A particle in a polyiamond of 29 triangles

·· ·· ·· ·· ▲A ·· ·· ·· ··
·· ·· ·· ▲B ▼C ▲D ▼E ▲F ··
·· ▼G ▲H ▼I ▲J ▼K ▲L ▼M ··
·· ▲N ▼O ▲P ▼Q ▲R ▼S ▲T ▼U
▲V ▼W ▲X ▼Y ▲Z ▼a ▲b ▼c ··

These equilateral triangles of side 1 are joined along their common edges. Bound the lowest eigenvalue λ₁ of the continuum −∇² with hard walls. Where is the particle?

Bounds are rounded outwards (lower ones down, upper ones up), and the tabulated levels μ are rounded down. Gaps come from the printed bounds.

The area is 29√3/4, so Faber–Krahn gives λ₁ ≥ 1.446. Along the three lattice directions, chord lengths ℓ are at most (5, 4, 4) in I; (4, 4, 4) in J, K, L, Q, R, S and a; (5, 4, 3) in B, C, H and O. Each chord costs at least π²/ℓ², |∇ψ|² is 2/3 of the three squared derivatives' sum, and no triangle, listed or not, has a smaller Σ1/ℓ² than the first, so λ₁ ≥ (2π²/3)(1/25 + 1/16 + 1/16) ≥ 1.085.

Crouzeix–Raviart functions are linear on each triangle and match only at edge midpoints. Their lowest level μ obeys μu = 16u − 4s, where s sums u over the other edges of an edge's two triangles. By Collatz–Wielandt, the largest s/u for any positive u on the 35 inner edges bounds μ from below:

edge | u | s | s/u ≤
AC | 21 | 31 + 42 = 73 | 3.477
BC | 31 | 21 + 47 + 42 = 110 | 3.549
BI | 47 | 31 + 59 + 79 = 169 | 3.596
CD | 42 | 21 + 31 + 34 + 65 = 151 | 3.596
DE | 34 | 42 + 65 + 15 = 122 | 3.589
DK | 65 | 42 + 34 + 86 + 73 = 235 | 3.616
EF | 15 | 34 + 17 = 51 | 3.400
FM | 17 | 15 + 44 = 59 | 3.471
GH | 32 | 59 + 55 = 114 | 3.563
HI | 59 | 47 + 32 + 55 + 79 = 213 | 3.611
HO | 55 | 32 + 59 + 39 + 67 = 197 | 3.582
IJ | 79 | 47 + 59 + 86 + 94 = 286 | 3.621
JK | 86 | 65 + 79 + 94 + 73 = 311 | 3.617
JQ | 94 | 79 + 86 + 86 + 89 = 340 | 3.618
KL | 73 | 65 + 86 + 44 + 68 = 263 | 3.603
LM | 44 | 17 + 73 + 68 = 158 | 3.591
LS | 68 | 73 + 44 + 76 + 53 = 246 | 3.618
NO | 39 | 55 + 19 + 67 = 141 | 3.616
NW | 19 | 39 + 10 + 17 = 66 | 3.474
OP | 67 | 55 + 39 + 86 + 61 = 241 | 3.598
PQ | 86 | 94 + 67 + 61 + 89 = 311 | 3.617
PY | 61 | 67 + 86 + 32 + 36 = 221 | 3.623
QR | 89 | 94 + 86 + 76 + 65 = 321 | 3.607
RS | 76 | 68 + 89 + 65 + 53 = 275 | 3.619
Ra | 65 | 89 + 76 + 37 + 33 = 235 | 3.616
ST | 53 | 68 + 76 + 22 + 26 = 192 | 3.623
TU | 22 | 53 + 26 = 79 | 3.591
Tc | 26 | 53 + 22 + 17 = 92 | 3.539
VW | 10 | 19 + 17 = 36 | 3.600
WX | 17 | 19 + 10 + 32 = 61 | 3.589
XY | 32 | 61 + 17 + 36 = 114 | 3.563
YZ | 36 | 61 + 32 + 37 = 130 | 3.612
Za | 37 | 65 + 36 + 33 = 134 | 3.622
ab | 33 | 65 + 37 + 17 = 119 | 3.607
bc | 17 | 26 + 33 = 59 | 3.471

So μ ≥ 16 − 4×221/61 = 92/61, from PY. Liu's bound 1/λ₁ ≤ 1/μ + (0.1893h)² allows for what such functions miss on triangles of side h. With h = 1 it gives λ₁ ≥ 1.430. From above, take a continuous piecewise linear ψ with these values on the lattice with h = 1/2, where dots lie on the wall:

                     ·
                   ·   ·
                 ·   3   ·   ·   ·
               ·   6   8   6   4   ·
     ·   ·   ·   8  13  13   9   4   ·
       ·   4  10  16  18  15   7   ·
         ·  10  17  20  19  12   ·   ·   ·
       ·   7  14  18  19  15   8   2   ·
     ·   4   9  13  15  14  10   5   ·
   ·   2   4   7   8   8   7   4   ·
 ·   ·   ·   ·   ·   ·   ·   ·   ·

With Σψ² = 5221 and Σψψ′ = 13904 over neighbouring pairs, λ₁ ≤ 32(15663 − 13904)/(15663 + 13904) ≤ 1.904. On finer meshes, the same two methods give:

h | edges | μ | lower | upper | gap/upper | time
1/2 | 157 | 1.703 | 1.677 | 1.893 | 11% | 10 ms
1/4 | 662 | 1.750 | 1.743 | 1.817 | 4.1% | 20 ms
1/8 | 2716 | 1.768 | 1.766 | 1.793 | 1.5% | 60 ms
1/16 | 11000 | 1.77477 | 1.7743 | 1.7839 | 0.54% | 0.7 s (also bounding λ₂ to λ₅)

Given λ₂ ≥ 4.01 from the last mesh, Lehmann–Goerisch with 2053 quartic functions narrows this to 1.779051 ≤ λ₁ ≤ 1.779087.

From the largest down, the probabilities in the best trial state, and in brackets those of the Crouzeix–Raviart eigenvector at h = 1 (both uncertified), are Q 13.7% (12.6%), J 12.3% (11.6%), R 10.1% (9.4%), K 8.9% (8.6%), P 8.7% (8.0%), S 6.2% (6.9%), I 5.6% (6.1%), L 5.6% (6.1%), O 4.3% (4.5%), a 3.9% (3.5%), Y 3.5% (3.1%), D 3.3% (3.5%) and the other 17 together 13.9% (16.1%).